A waveguide of width 3 with one bulge

x | 0 | 6 | 8 | 12 | 13 | 15 | 18 | 19
ceiling | 3 | 3 | 3 | 4 | 2 | 1 | −2 | 1
floor | 0 | −1 | −2 | −1 | 0 | −1 | −3 | −2

Two hard walls run straight between these heights, and level beyond them. Bound the eigenvalues λₙ of −∇² below the continuum.

Bounds are rounded outwards (lower ones down, upper ones up), and all levels with the potential V are rounded down. Gaps and percentages come from the printed numbers.

The continuum's edge is π²/9 = 1.096623. A cross-section of width w costs at least V = π²/w², so the lowest level of −f″ + Vf is a lower bound. Trial states f(x) times the local transverse ground state instead see W = V + (π²(a² + ab + b²)/3 + (a − b)²/4)/w², where a and b are the floor's and ceiling's slopes. So every level of −f″ + Wf is an upper bound (Born–Huang).

x | w | a, b | Ww²
0 to 6 | 3 to 4 | −1/6, 0 | 109π²/108 + 1/144 = 9.968
6 to 8 | 4 to 5 | −1/2, 0 | 13π²/12 + 1/16 = 10.75
8 to 12 | 5 | 1/4, 1/4 | 17π²/16 = 10.49
12 to 13 | 5 to 2 | 1, −2 | 2π² + 9/4 = 21.99
13 to 15 | 2 | −1/2, −1/2 | 5π²/4 = 12.34
15 to 18 | 2 to 1 | −2/3, −1 | 46π²/27 + 1/36 = 16.84
18 to 19 | 1 to 3 | 1, 3 | 16π²/3 + 1 = 53.64

At the energy edge − κ², the solution that decays on the left starts with f′/f = κ. By Sturm, a level lies lower exactly if f has a node or ends with f′/f < −κ. In unit steps, integrate with each step's least V at κ = 0.77, and with its largest W at κ = 0.69. The integration carries unrounded values.

to x | w there | least V | f′/f | largest W | f′/f
1 | 19/6 | 0.984 | 0.712 | 1.108 | 0.696
2 | 10/3 | 0.888 | 0.645 | 0.994 | 0.635
3 | 7/2 | 0.806 | 0.580 | 0.897 | 0.562
4 | 11/3 | 0.734 | 0.516 | 0.814 | 0.486
5 | 23/6 | 0.672 | 0.453 | 0.741 | 0.411
6 | 4 | 0.617 | 0.391 | 0.678 | 0.333
7 | 9/2 | 0.487 | 0.269 | 0.672 | 0.289
8 | 5 | 0.395 | 0.122 | 0.531 | 0.152
9 | 5 | 0.395 | 0.008 | 0.419 | −0.055
10 | 5 | 0.395 | −0.104 | 0.419 | −0.288
11 | 5 | 0.395 | −0.244 | 0.419 | −0.728
12 | 5 | 0.395 | −0.478 | 0.419 | −4.3
13 | 2 | 0.395 | −1.173 | 5.497 | node
14 | 2 | 2.467 | 0.265 | 3.084 | –
15 | 2 | 2.467 | 1.290 | 3.084 | –
16 | 5/3 | 2.467 | 1.394 | 6.063 | –
17 | 4/3 | 3.553 | 1.734 | 9.474 | –
18 | 1 | 5.552 | 2.240 | 16.843 | –
19 | 3 | 1.097 | 0.950 | 53.638 | –

The first ends above −0.77 with no node, so no level is below 0.5037. The second has a node, so λ₁ ≤ 0.6206. These and finer steps give these levels, where with V only the first is a bound:

step | levels with V | with W
1 | 0.5066, 0.7712, 0.9988 | 0.6101, 0.9116
1/4 | 0.5224, 0.8034, 1.0322 | 0.5783, 0.8696, 1.09229
1/32 | 0.5283, 0.8147, 1.0439 | 0.5712, 0.8587, 1.0841

Cutting off a lead 1.5 widths down with a Robin wall of coefficient κ leaves a tail that costs at least its threshold minus κ². So λₙ is at least the smaller of that and the cut region's n-th level, which finite elements bound by Lehmann–Goerisch. The same functions, with tails that decay at the rate κ, give upper bounds. Binding is the edge minus the upper bound.

n | κ | lower | upper | binding/edge | gap/binding
1 | 0.7353 | 0.555740 | 0.555742 | 49.3% | 0.00037%
2 | 0.502 | 0.844521 | 0.844524 | 23.0% | 0.0012%
3 | 0.1664 | 1.06890 | 1.06891 | 2.53% | 0.036%

Neumann cuts at x = 0 and 19 leave level 4 at or above 1.334, so exactly three levels lie below the edge. Of the binding energies of the first three, in steps of 1/32, V gives 105%, 112% and 190%, and W gives 97%, 94% and 45%.